A lower bound worked in full for cyanoketene (C₃HNO), (4e, 4o)

The model geometry is planar Cs, with these bond lengths in Å: C1–O 1.15; C1–C2 1.29; C2–C3 1.41; C3–N 1.14; C2–H 1.08. Angles: O–C1–C2 180°, C2–C3–N 180°, C3–C2–C1 122°, H–C2–C1 122°. H is the Coulomb Hamiltonian of 4 electrons in the 4 natural orbitals of a ¹A′ CASSCF/cc-pVDZ solution, with 15 inner orbitals (13 a′, 2 a″) kept full.

Orbitals (Cs labels; main atomic weights):
1 (a′): σ(C2–C3); C2 2p 38%, C3 2p 27%, C3 2s 22%
2 (a″): π(C3–N); N 2p 55%, C3 2p 43%
3 (a″): π*(C3–N); C3 2p 50%, N 2p 44%
4 (a′): σ*(C2–C3); C2 2p 29%, C3 2s 29%, C2 2s 20%

With E_pq = Σ_σ a†_pσ a_qσ, and leaving out the constant energy of the nuclei and inner orbitals, H = Σ h_pq E_pq + ½ Σ (pq|rs)(E_pq E_rs − δ_qr E_ps). The integrals below, rounded to whole millihartrees (mEh), define this finite model, whose lower bounds say nothing about the continuum. Those not related to them by permutation symmetry are zero.
h₁₁ = −2288, h₂₂ = −1744, h₃₃ = −1386, h₄₄ = −1215, h₁₄ = −186, h₂₃ = 146
(11|11) = 708, (22|22) = 538, (33|33) = 561, (44|44) = 726, (11|22) = 368, (11|33) = 420, (11|44) = 692, (22|33) = 533, (22|44) = 382, (33|44) = 436
(12|12) = 16, (13|13) = 30, (14|14) = 160, (23|23) = 156, (24|24) = 15, (34|34) = 31
(11|14) = 28, (11|23) = −111, (12|13) = −21, (12|24) = 14, (12|34) = −20, (13|24) = −19, (13|34) = 29, (14|22) = 86, (14|23) = −33, (14|33) = 100, (14|44) = 20, (22|23) = 51, (23|33) = 34, (23|44) = −115, (24|34) = −21

Enclose its lowest singlet energy E by a trial state and a certificate short enough to check.

Energy bounds are rounded outwards (lower ones down, upper ones up), and floors on eigenvalues and the certificate's constant are rounded down. Gaps come from the printed energies.

The determinant Φ with occupations |2200⟩ has E₀ = 2h₁₁ + 2h₂₂ + (11|11) + (22|22) + 4(11|22) − 2(12|12) = −5378. These orthogonal functions have its spin:
E₃₂²Φ/2, with coupling to Φ (23|23) = 156, lies −2h₂₂ + 2h₃₃ − (22|22) + (33|33) − 4(11|22) + 4(11|33) + 2(12|12) − 2(13|13) = 919 above it
E₄₁²Φ/2, with coupling to Φ (14|14) = 160, lies −2h₁₁ + 2h₄₄ − (11|11) + (44|44) − 4(11|22) + 4(22|44) + 2(12|12) − 2(24|24) = 2222 above it
E₃₂E₄₁Φ, with squared norm 4 and coupling to Φ −2(13|24) + 4(14|23) = −94
On Φ and these, H − E₀ has the lower triangle [0; 156, 919; 160, 0, 2222; −94, −92, −92, 7384]. The coefficients 1, −0.16, −0.07, 0.01 give E ≤ −5378 − 38.6242/1.0309 ≤ −5415.46. Full CI, which is numerically exact, gives E ≤ −5417.516, so the correlation energy E₀ − E is 39.516 mEh.

On 4 electrons, H is a sum over pairs of K = (h + h′)/3 + v, where h and h′ act on the pair's two electrons and v is their repulsion. A singlet has on average 3 singlet and 3 triplet pairs. Each costs at least K's lowest eigenvalue for its spin (the D condition). The normalized pair 11 has 2×(−2288)/3 + 708 = −817.3, and 12 has (−2288 − 1744)/3 + 368 ± 16. Here are K's blocks, as rounded lower triangles, each with a floor on its eigenvalues that was proved by exact elimination.
Singlet 11, 14, 22, 23, 33, 44: [−817.3; −48.1, −315.7; 16.0, 19.8, −624.7; −29.7, −39.0, 140.9, −354.3; 30.0, 41.0, 156.0, 116.9, −363.0; 160.0, −59.4, 15.0, −29.7, 31.0, −84.0] ≥ −857.7
Singlet 12, 13, 24, 34: [−960.0; −83.3, −774.7; 38.0, −53.0, −589.3; −52.0, 67.0, −87.3, −400.0] ≥ −993.6
Triplet 12, 13, 24, 34: [−992.0; −41.3, −834.7; −10.0, 13.0, −619.3; 14.0, −9.0, −45.3, −462.0] ≥ −1002.6
Triplet 14, 23: [−635.7; −1.0, −666.3] ≥ −666.4
So E ≥ −3×993.6 − 3×1002.6 = −5988.6, a gap of 1445% of the correlation energy.

Holes give the Q condition. The full shell has the Fock elements F₁₁ = −2288 + 708 + 2×368 − 16 + 2×420 − 30 + 2×692 − 160 = 1174, F₂₂ = −1744 + 538 + 2×368 − 16 + 2×533 − 156 + 2×382 − 15 = 1173, F₃₃ = −1386 + 561 + 2×420 − 30 + 2×533 − 156 + 2×436 − 31 = 1736, F₄₄ = −1215 + 726 + 2×692 − 160 + 2×382 − 15 + 2×436 − 31 = 2325, F₁₄ = 191 and F₂₃ = −179, and the energy tr(h + F) = −225. Its 4 holes have −F for h and the same repulsion, and form 3 singlet and 3 triplet pairs.
Singlet 11, 14, 22, 23, 33, 44: [−74.7; −50.4, −314.3; 16.0, 19.8, −244.0; −29.7, −39.0, 156.5, −280.7; 30.0, 41.0, 156.0, 132.5, −596.3; 160.0, −61.8, 15.0, −29.7, 31.0, −824.0] ≥ −867.8
Singlet 12, 13, 24, 34: [−398.3; −72.3, −520.0; 36.3, −53.0, −769.0; −52.0, 65.3, −76.3, −886.7] ≥ −928.9
Triplet 12, 13, 24, 34: [−430.3; −30.3, −580.0; −8.3, 13.0, −799.0; 14.0, −7.3, −34.3, −948.7] ≥ −956.5
Triplet 14, 23: [−634.3; −1.0, −592.7] ≥ −634.4
So E ≥ −225 − 3×928.9 − 3×956.5 = −5881.2, a gap of 1173%.

Subtracting squares first does better. Let γ_pq = ⟨E_pq⟩ and Γ_pq,rs = Σ_στ ⟨a†_pσ a†_qτ a_sτ a_rσ⟩ = Γ_qp,sr = Γ_rs,pq in a real state, so that ⟨H⟩ = Σ h_pq γ_pq + ½ Σ (pr|qs) Γ_pq,rs. ‖B‖² is ⟨B†B⟩ summed over any spin components, P†_pq = a†_p↑a†_q↓ + a†_q↑a†_p↓ (one term if p = q), and σ_pq = a†_p σ a_q with Pauli's matrices.
s₁ = ‖P†₂₂ + 0.31P†₂₃ + 0.16P†₃₃‖² = 1.2178 − 1.0961γ₂₂ − 0.1217γ₃₃ − 0.7192γ₂₃ + 0.5Γ₂₂,₂₂ + 0.0961Γ₂₃,₂₃ + 0.0961Γ₂₃,₃₂ + 0.0128Γ₃₃,₃₃ + 0.62Γ₂₂,₂₃ + 0.16Γ₂₂,₃₃ + 0.0992Γ₂₃,₃₃
s₂ = ‖P†₁₄ − 0.3P†₁₁‖² = 2.09 − 1.09γ₁₁ − γ₄₄ + 0.6γ₁₄ + 0.045Γ₁₁,₁₁ + Γ₁₄,₁₄ + Γ₁₄,₄₁ − 0.6Γ₁₁,₁₄
s₃ = ‖P†₁₁ + 0.35P†₂₂ + 0.09P†₃₃ + 0.09P†₄₄‖² = 1.1387 − γ₁₁ − 0.1225γ₂₂ − 0.0081γ₃₃ − 0.0081γ₄₄ + 0.5Γ₁₁,₁₁ + 0.06125Γ₂₂,₂₂ + 0.00405Γ₃₃,₃₃ + 0.00405Γ₄₄,₄₄ + 0.35Γ₁₁,₂₂ + 0.09Γ₁₁,₃₃ + 0.09Γ₁₁,₄₄ + 0.0315Γ₂₂,₃₃ + 0.0315Γ₂₂,₄₄ + 0.0081Γ₃₃,₄₄
s₄ = ‖P†₁₃ − 0.36P†₁₂‖² = 2.2592 − 1.1296γ₁₁ − 0.1296γ₂₂ − γ₃₃ + 0.72γ₂₃ + 0.1296Γ₁₂,₁₂ + 0.1296Γ₁₂,₂₁ + Γ₁₃,₁₃ + Γ₁₃,₃₁ − 0.72Γ₁₂,₁₃ − 0.72Γ₁₂,₃₁
s₅ = ‖E₁₂ + 0.98E₃₄ − 0.61E₄₃ − 0.57E₂₁‖² = 0.3249γ₁₁ + γ₂₂ + 0.3721γ₃₃ + 0.9604γ₄₄ + 1.3249Γ₁₂,₂₁ + 1.3325Γ₃₄,₄₃ − 1.14Γ₁₁,₂₂ − 2.3372Γ₁₃,₂₄ + 2.6554Γ₁₄,₂₃ − 1.1956Γ₃₃,₄₄
s₆ = ‖E₁₄ − 0.15E₂₃ + 0.09E₄₁ − 0.08E₃₂‖² = 0.0081γ₁₁ + 0.0064γ₂₂ + 0.0225γ₃₃ + γ₄₄ + 1.0081Γ₁₄,₄₁ + 0.0289Γ₂₃,₃₂ + 0.18Γ₁₁,₄₄ − 0.187Γ₁₂,₄₃ − 0.3144Γ₁₃,₄₂ + 0.024Γ₂₂,₃₃
s₇ = ‖σ₁₄ − 0.09σ₂₃ − 0.08σ₄₁ + 0.04σ₃₂‖² = 0.0192γ₁₁ + 0.0048γ₂₂ + 0.0243γ₃₃ + 3γ₄₄ − 2.0128Γ₁₄,₁₄ − 1.0064Γ₁₄,₄₁ − 0.0194Γ₂₃,₂₃ − 0.0097Γ₂₃,₃₂ + 0.48Γ₁₁,₄₄ − 0.1888Γ₁₂,₃₄ − 0.0944Γ₁₂,₄₃ + 0.3728Γ₁₃,₂₄ + 0.1864Γ₁₃,₄₂ + 0.0216Γ₂₂,₃₃
s₈ = ‖P†₂₃ − 0.7P†₁₁‖² = 2.49 − 0.49γ₁₁ − γ₂₂ − γ₃₃ + 0.245Γ₁₁,₁₁ + Γ₂₃,₂₃ + Γ₂₃,₃₂ − 1.4Γ₁₁,₂₃
s₉ = ‖σ₁₄ − 0.4σ₂₂ − 0.08σ₄₁‖² = 0.0192γ₁₁ + 0.48γ₂₂ + 3γ₄₄ − 2.0128Γ₁₄,₁₄ − 1.0064Γ₁₄,₄₁ − 0.48Γ₂₂,₂₂ + 0.48Γ₁₁,₄₄ + 1.472Γ₁₂,₂₄ + 0.736Γ₁₂,₄₂

In ⟨H⟩ − 401.1s₁ − 162s₂ − 141s₃ − 53.1s₄ − 32s₅ − 221s₆ − 157s₇ − 32.1s₈ − 16s₉, these coefficients change:
constant: −1.2178×401.1 − 2.09×162 − 1.1387×141 − 2.2592×53.1 − 2.49×32.1 ≥ −1187.49
γ₁₁: −2288 + 1.09×162 + 141 + 1.1296×53.1 − 0.3249×32 − 0.0081×221 − 0.0192×157 + 0.49×32.1 − 0.0192×16 ≈ −1910.22
γ₂₂: −1744 + 1.0961×401.1 + 0.1225×141 + 0.1296×53.1 − 32 − 0.0064×221 − 0.0048×157 + 32.1 − 0.48×16 ≈ −1289.95
γ₃₃: −1386 + 0.1217×401.1 + 0.0081×141 + 53.1 − 0.3721×32 − 0.0225×221 − 0.0243×157 + 32.1 ≈ −1271.54
γ₄₄: −1215 + 162 + 0.0081×141 − 0.9604×32 − 221 − 3×157 − 3×16 ≈ −1822.59
γ₁₄: −372 − 0.6×162 = −469.2
γ₂₃: 292 + 0.7192×401.1 − 0.72×53.1 ≈ 542.24
Γ₁₁,₁₁: 354 − 0.045×162 − 0.5×141 − 0.245×32.1 ≈ 268.35
Γ₁₂,₁₂: 368 − 0.1296×53.1 ≈ 361.12
Γ₁₂,₂₁: 16 − 0.1296×53.1 − 1.3249×32 ≈ −33.28
Γ₁₃,₁₃: 420 − 53.1 = 366.9
Γ₁₃,₃₁: 30 − 53.1 = −23.1
Γ₁₄,₁₄: 692 − 162 + 2.0128×157 + 2.0128×16 ≈ 878.21
Γ₁₄,₄₁: 160 − 162 − 1.0081×221 + 1.0064×157 + 1.0064×16 ≈ −50.68
Γ₂₂,₂₂: 269 − 0.5×401.1 − 0.06125×141 + 0.48×16 ≈ 67.49
Γ₂₃,₂₃: 533 − 0.0961×401.1 + 0.0194×157 − 32.1 ≈ 465.4
Γ₂₃,₃₂: 156 − 0.0961×401.1 − 0.0289×221 + 0.0097×157 − 32.1 ≈ 80.49
Γ₃₃,₃₃: 280.5 − 0.0128×401.1 − 0.00405×141 ≈ 274.79
Γ₃₄,₄₃: 31 − 1.3325×32 = −11.64
Γ₄₄,₄₄: 363 − 0.00405×141 ≈ 362.43
Γ₁₁,₁₄: 56 + 0.6×162 = 153.2
Γ₁₁,₂₂: 16 − 0.35×141 + 1.14×32 = 3.13
Γ₁₁,₂₃: −42 + 1.4×32.1 = 2.94
Γ₁₁,₃₃: 30 − 0.09×141 = 17.31
Γ₁₁,₄₄: 160 − 0.09×141 − 0.18×221 − 0.48×157 − 0.48×16 = 24.49
Γ₁₂,₁₃: −222 + 0.72×53.1 ≈ −183.77
Γ₁₂,₂₄: 28 − 1.472×16 ≈ 4.45
Γ₁₂,₃₁: −42 + 0.72×53.1 ≈ −3.77
Γ₁₂,₃₄: −38 + 0.1888×157 ≈ −8.36
Γ₁₂,₄₂: 172 − 0.736×16 ≈ 160.22
Γ₁₂,₄₃: −66 + 0.187×221 + 0.0944×157 ≈ −9.85
Γ₁₃,₂₄: −40 + 2.3372×32 − 0.3728×157 ≈ −23.74
Γ₁₃,₄₂: −66 + 0.3144×221 − 0.1864×157 ≈ −25.78
Γ₁₄,₂₃: −40 − 2.6554×32 ≈ −124.97
Γ₂₂,₂₃: 102 − 0.62×401.1 ≈ −146.68
Γ₂₂,₃₃: 156 − 0.16×401.1 − 0.0315×141 − 0.024×221 − 0.0216×157 ≈ 78.69
Γ₂₂,₄₄: 15 − 0.0315×141 ≈ 10.56
Γ₂₃,₃₃: 68 − 0.0992×401.1 ≈ 28.21
Γ₃₃,₄₄: 31 − 0.0081×141 + 1.1956×32 ≈ 68.12
Sharing each, unrounded, among its equal moments gives new integrals, and a new K.
Singlet 11, 14, 22, 23, 33, 44: [−736.79; −2.26, −416.74; 3.13, 19.80, −724.98; 2.08, −81.49, 24.09, −307.94; 17.31, 41.01, 78.69, 147.76, −298.10; 24.49, −82.31, 10.56, −29.70, 68.12, −490.20] ≥ −739.55
Singlet 12, 13, 24, 34: [−738.88; −3.39, −716.79; 4.14, −24.76, −640.51; −9.11, 50.80, −45.63, −607.02] ≥ −739.54
Triplet 12, 13, 24, 34: [−672.33; 0.37, −670.59; 0.31, 1.02, −670.51; 0.75, 7.20, −3.63, −583.74] ≥ −672.42
Triplet 14, 23: [−315.37; −43.49, −468.92] ≥ −480.39
So E ≥ −1187.49 − 3×739.55 − 3×672.42 = −5423.40, a gap of 15%, and with the short trial state −5423.40 ≤ E ≤ −5415.46.

What each square buys, with the weights optimized afresh each time:
square | E ≥ with those up to it | E ≥ with all but it
s₁ | −5591.5 | −5668
s₂ | −5491.5 | −5512.6
s₃ | −5473.7 | −5472.0
s₄ | −5463.4 | −5452.6
s₅ | −5449.2 | −5455.8
s₆ | −5442.3 | −5438.1
s₇ | −5433.5 | −5439.0
s₈ | −5429.3 | −5431.9
s₉ | −5423.3 | −5429.3

A semidefinite program over all squares of aa, a†a† and a†a (DQG) certifies −5419.057 (a gap of 3.9%, in 0.02 s). Adding T1 and T2′, the sums of two squares of cubic operators whose three-electron terms cancel, gives −5417.517 (exact but for rounding).